Stability against breakup of t p p̄ K⁻

Four point charges move in continuous three-dimensional space, with H = Σ pᵢ²/2mᵢ + Σᵢ<ⱼ qᵢqⱼ/rᵢⱼ and ħ = 1. Particles 1 to 4 are t, p, p̄, K⁻, with charges +1, +1, −1, −1 and masses 26.58, 8.88, 8.88, 4.672 in muon masses, so that energies are in muonic hartree. Only Coulomb forces act, and nothing decays. E is the bottom of the spectrum, at zero total momentum. Labels such as 13 name groups of particles. Is there a bound state, and by how much?

All bounds are rounded outwards (lower ones down, upper ones up), with T and the required −V rounded up. Percentages come from the printed numbers and, except the first trial function's, are rounded down.

By the HVZ theorem the continuum starts at the lowest breakup into two fragments. A trial energy proves binding only against lower bounds on those. A fragment with no attraction counts as 0, and a pair with attraction −g/r and ν = 1/mᵢ + 1/mⱼ has −g²/(2ν). Triples are bounded below by a verified local energy (Barta) or by their pairs. Upper bounds come from Gaussians or from their own breakups. Rounded outwards:
13 (t p̄): g = 1, ν = 1/26.58 + 1/8.88, energy [−3.3282, −3.3281]
14 (t K⁻): g = 1, ν = 1/26.58 + 1/4.672, energy [−1.9868, −1.9867]
23 (p p̄): g = 1, ν = 1/8.88 + 1/8.88, energy −2.22
24 (p K⁻): g = 1, ν = 1/8.88 + 1/4.672, energy [−1.5307, −1.5306]
123 (t p p̄): [−3.3400, −3.3281], not shown to be below its pair 13
124 (t p K⁻): [−1.9954, −1.9879], at least 0.055% below its pair 14
134 (t p̄ K⁻): [−3.3337, −3.3281], not shown to be below its pair 13
234 (p p̄ K⁻): [−2.2237, −2.2200], not shown to be below its pair 23

The breakups are:
fragments | their charges | energy
13 + 24 | 0, 0 | [−4.8589, −4.8587]
14 + 23 | 0, 0 | [−4.2068, −4.2067]
134 + 2 | −1, +1 | [−3.3337, −3.3281]
123 + 4 | +1, −1 | [−3.3400, −3.3281]
234 + 1 | −1, +1 | [−2.2237, −2.2200]
124 + 3 | +1, −1 | [−1.9954, −1.9879]
12 + 34 | +2, −2 | 0
The lowest is 13 + 24.

A first trial function is exp(−Σ aᵢⱼrᵢⱼ²), with a₁₃ = 13, a₁₄ = 0.030, a₂₃ = 0.038, a₂₄ = 2.6 and the rest zero. Its kinetic energy is (3/2)Σaν ≈ (3/2)(13 × 0.1502 + 0.030 × 0.2517 + 0.038 × 0.2252 + 2.6 × 0.3267) ≈ 4.23. Each ⟨1/r⟩ is √(8/(πΩ)), where Ω is the pair's resistance in a network of conductances aᵢⱼ: Ω₁₂ = 14.80, Ω₁₃ = 0.07682, Ω₁₄ = 14.85, Ω₂₃ = 14.80, Ω₂₄ = 0.3822, Ω₃₄ = 14.84. The potential energy is 0.4148 − 5.757 − 0.4141 − 0.4148 − 2.581 + 0.4142 ≈ −8.34. The total, about −4.11, is 15% short of −4.8589.

Sums of such Gaussians, with every aᵢⱼ locally optimized as a random search adds terms, under a growing cap on their widths, give in ball arithmetic the upper bounds U. Margins are relative, and rounded down.
Gaussians | U | margin below −4.8589 | seconds
1 | −4.10 | −15.7% | 0.2
3 | −4.69 | −3.48% | 0.6
8 | −4.83 | −0.595% | 1.6
20 | −4.8539 | −0.103% | 3.5
60 | −4.8622 | 0.0679% | 7.0
200 | −4.8656 | 0.137% | 22
With one Gaussian, this search didn't improve on the function above.

U first passes −4.8589 with 60 Gaussians. The system is bound, by at least 0.00670. A separate splitting of H into triples gives E ≥ −5.402, so the binding energy is at most 0.544.

In the last trial state (⟨1/r⟩ is rounded so as to raise the energy, and ⟨r⟩ is uncertified):
pairs | qᵢqⱼ | ⟨1/r⟩ | ⟨r⟩ | ⟨r⟩ of the pair alone
12 | +1 | 1.1499 | 1.60 | –
13 | −1 | 6.4069 | 0.239 | 0.225
14 | −1 | 1.2671 | 1.61 | 0.377
23 | −1 | 1.3149 | 1.59 | 0.338
24 | −1 | 2.9988 | 0.498 | 0.490
34 | +1 | 1.1068 | 1.63 | –
Its potential energy is thus V ≤ −9.7310, and its kinetic energy is found to be T ≤ 21.575/m₁ + 5.2567/m₂ + 21.321/m₃ + 4.9573/m₄. For other masses the same state, best dilated, gives E ≤ −V²/(4T). That proves binding if it's below each breakup whose fragments don't have opposite charges, since a 1/r tail binds any that do. For example:
change | T | E ≤ | those breakups ≥ | verdict
m₁ × 0.8 | 5.0687 | −4.670 | −4.663 (13 + 24) | bound
m₁ × 1.25 | 4.7035 | −5.033 | −5.035 (13 + 24) | undecided
m₂ × 0.8 | 5.0138 | −4.721 | −4.738 (13 + 24) | undecided
m₂ × 1.25 | 4.7474 | −4.986 | −4.973 (13 + 24) | bound
m₃ × 0.8 | 5.4661 | −4.330 | −4.334 (13 + 24) | undecided
m₃ × 1.25 | 4.3856 | −5.397 | −5.446 (13 + 24) | undecided
m₄ × 0.8 | 5.1311 | −4.613 | −4.644 (13 + 24) | undecided
m₄ × 1.25 | 4.6536 | −5.087 | −5.090 (13 + 24) | undecided
At the original masses it's enough that −V ≥ 9.7247 > √(4 × 4.8658 × 4.8589). The repulsions add up to at most 2.257 and can only raise thresholds, so they could all be 0.27% stronger.

Suppose that only one level of the trial state's symmetry lay below ρ = −4.8589, which isn't proved. With the state's variance of 0.979 and ρ − U ≥ 0.00674, Temple's inequality would give E ≥ −4.86564 − 0.979/0.00674 ≥ −151, no better than −5.402. A further calculation, which weights the residual by the inverse kinetic energy (Lehmann and Goerisch), would give −5.116. Without the hypothesis, this shows only that some level lies between that value and ρ.